Moment hierarchy for the spin-5/2 Heisenberg model on the tetragonal lattice, J = (−0.3, 1)

Spins 5/2 sit on the infinite tetragonal lattice (square layers in a simple stack). Its 3D cell has one site (A), and A(1,0,0) is A shifted by (1,0,0) cells. Each cell's three bonds form two symmetry classes:
class 1, J₁ = −0.3: A–A(1,0,0), A–A(0,1,0) (in a layer, making sheets)
class 2, J₂ = 1: A–A(0,0,1) (between layers, making chains)
H = Σ J Sᵢ·Sⱼ counts each bond once, with ħ = 1. Bound the ground-state energy per site, e.

Bounds and proved ranges are rounded outwards (lower ends down, upper ends up), and a tiny safety margin can shift even round values. Gaps and percentages come from the printed numbers.

Let c₁, c₂ be the means of ⟨S·S⟩ over each class. Then e = −0.6 c₁ + c₂. Adding angular momenta shows −c₁ ≥ −25/4 on a bond and 2c₂ ≥ −15 on a two-arm star (A, A(0,0,1), A(0,0,−1)). Multiplying by 0.6 and 0.5 and summing gives e ≥ −11.2500.

Any state bounds e from above. These repeat a unit along the given cell vectors, perhaps with commuting or disjoint gates on top, so that interval arithmetic can evaluate them on the infinite lattice.
optimized unit | repeated by | e ≤
two unentangled spins | (1,0,0) (0,1,0) (0,0,2) | −10 + 10⁻⁶
two spins with 6 commuting gates exp(−iθSᶻSᶻ), one a bond, in local axes | (1,0,0) (0,1,0) (0,0,2) | −10.4080
two 6-site and one 4-site cluster | (2,−1,2) (1,2,0) (1,−1,−2) | −10.3558
two 6-site and one 4-site cluster joined by three 2-site gates | (2,−1,2) (1,2,0) (1,−1,−2) | −10.4429

The matrix ⟨P†Q⟩ over any list of operators is positive semidefinite in every state. A ground state averaged over symmetries keeps its energy, so entries can be equated under translations and 16 point operations, and many vanish or coincide by spin symmetries and time reversal. Optimizing over the remaining entries, or moments, is a semidefinite program, whose dual certificate is verified in interval arithmetic. The list is centred on A, with 1 included, and reach is the sum of an operator's sites' distances from the centre, in bonds. For example, with A, A(1,0,0), A(0,0,1) as sites 0 to 2, the matrix's real part, summed over components, includes
P \ Q | S₀ | S₁ | S₂ | iS₀×S₁ | iS₀×S₂
S₀ | 35/4 | c₁ | c₂ | −c₁ | −c₂
S₁ | c₁ | 35/4 | ⟨S₁·S₂⟩ | c₁ | 0
S₂ | c₂ | ⟨S₁·S₂⟩ | 35/4 | 0 | c₂
iS₀×S₁ | −c₁ | c₁ | 0 | 1225/16 − c₁ − ⟨(S₀·S₁)²⟩ | (35/4)⟨S₁·S₂⟩ − Re⟨(S₀·S₁)(S₀·S₂)⟩
iS₀×S₂ | −c₂ | 0 | c₂ | (35/4)⟨S₁·S₂⟩ − Re⟨(S₀·S₁)(S₀·S₂)⟩ | 1225/16 − c₂ − ⟨(S₀·S₂)²⟩

rung | operators added (how many) | moments | e ≥ | relative gap to −10.4429 | uncertified c₁, c₂ | seconds
1 | Sᵢ to reach 1 (7) | 6 | −14.0001 | 34% | 8.75, −8.75 | <0.1
2 | Sᵢ to reach 3 (63) | 49 | −14.0001 | 34% | 8.75, −8.75 | <0.1
3 | Sᵢ·Sⱼ on bonds to reach 5 (114) | 187 | −14.0001 | 34% | 8.75, −8.75 | 0.2
4 | Sᵢ×Sⱼ on bonds to reach 5 (114) | 447 | −10.5941 | 1.4% | 5.97, −7.01 | 0.8
5 | rank-2 SᵢSⱼ on bonds to reach 5 (114) | 447 | −10.5941 | 1.4% | 5.97, −7.01 | 1
6 | products of spins two steps apart to reach 2 (99) | 1002 | −10.5240 | 0.78% | 5.94, −6.96 | 3
7 | three-spin products to reach 2 (60) | 1096 | −10.5128 | 0.67% | 5.94, −6.95 | 3
8 | Sᵢ to reach 5 (231); Sᵢ·Sⱼ on bonds to reach 7 (264); rank-2 SᵢSⱼ on bonds to reach 7 (264); three-spin products to reach 3 (180) | 3580 | −10.4940 | 0.49% | 5.94, −6.93 | 38
Rank 2 is the symmetric traceless part of the tensor product, and pairs two steps apart get all three products. Three-spin products live on connected triples, as Sᵢ(Sⱼ·Sₖ) and Sᵢ·(Sⱼ×Sₖ). The levels of a bond require −c₁ ≥ −6.25, but rungs 1, 2 and 3 have −8.75, −8.75 and −8.75. Rung 4 has −5.97.

Starting from rung 7's −10.5128, each group of operators is either dropped or extended by one shell, and the extensions' gains were used to choose rung 8:
operators | e ≥ if dropped | next reach (how many) | moments | e ≥ if extended
Sᵢ | −10.5745 | 4 (129) | 1392 | −10.5033
Sᵢ·Sⱼ on bonds | −10.5175 | 7 (264) | 1438 | −10.5126
Sᵢ×Sⱼ on bonds | −10.5781 | 7 (264) | 1766 | −10.5033
rank-2 SᵢSⱼ on bonds | −10.5128 | 7 (264) | 2108 | −10.5128
products of spins two steps apart | −10.5263 | 4 (513) | 2542 | −10.5069
three-spin products | −10.5240 | 3 (180) | 1648 | −10.5084
Dropping Sᵢ×Sⱼ on bonds costs most, 0.0653 or 93% of that rung's gap.

Rung 8 raises the −11.2500 worked out above to −10.4940, with a separate certificate that isn't printed. So −10.4940 ≤ e ≤ −10.4429, which is 0.4429 to 0.4940 below the unentangled state's −10. Quantum Monte Carlo on 1000 sites at temperature 1/20 gives an uncertified −10.4786 ± 0.0030. Minimizing and maximizing a mean under rung 7 and e ≤ −10.4429 bounds it too.
symmetry-averaged mean | rung 8, uncertified | best trial state | proved range
c₁ | 5.936 | 5.913 | 5.598 to 6.146
c₂ | −6.933 | −6.895 | −7.084 to −6.755
S·S on A–A(1,1,0) (2 steps) | 5.870 | not run | 5.383 to 6.135
S·S on A–A(1,0,1) (2 steps) | −5.996 | not run | −6.259 to −5.645
S·S on A–A(1,1,1) (3 steps) | −5.891 | not run | −6.232 to −5.373
S·S on A–A(2,1,0) (3 steps) | 5.844 | not run | 5.114 to 6.148 (valid, but the solve stopped short)
S·S on A–A(2,1,1) (4 steps) | −5.860 | not run | not run

At other values of J₁, rung 7 and a state with commuting gates, its repeating unit and angles chosen afresh for each row, give these bounds, beside the rung's uncertified means:
J₁ | e ≥ | e ≤ | relative gap | c₁ | c₂ | S·S on A–A(1,1,0)
−0.9 | −17.8195 | −17.7300 | 0.50% | 6.16 | −6.72 | 6.14
−0.7 | −15.3602 | −15.2693 | 0.60% | 6.13 | −6.78 | 6.10
−0.5 | −12.9188 | −12.8247 | 0.73% | 6.07 | −6.85 | 6.03
−0.1 | −8.2079 | −8.0464 | 2.0% | 5.45 | −7.12 | 5.36
0.1 | −8.2188 | −8.0560 | 2.0% | −5.57 | −7.11 | 5.36
0.5 | −13.1024 | −12.9795 | 0.95% | −6.35 | −6.75 | 5.98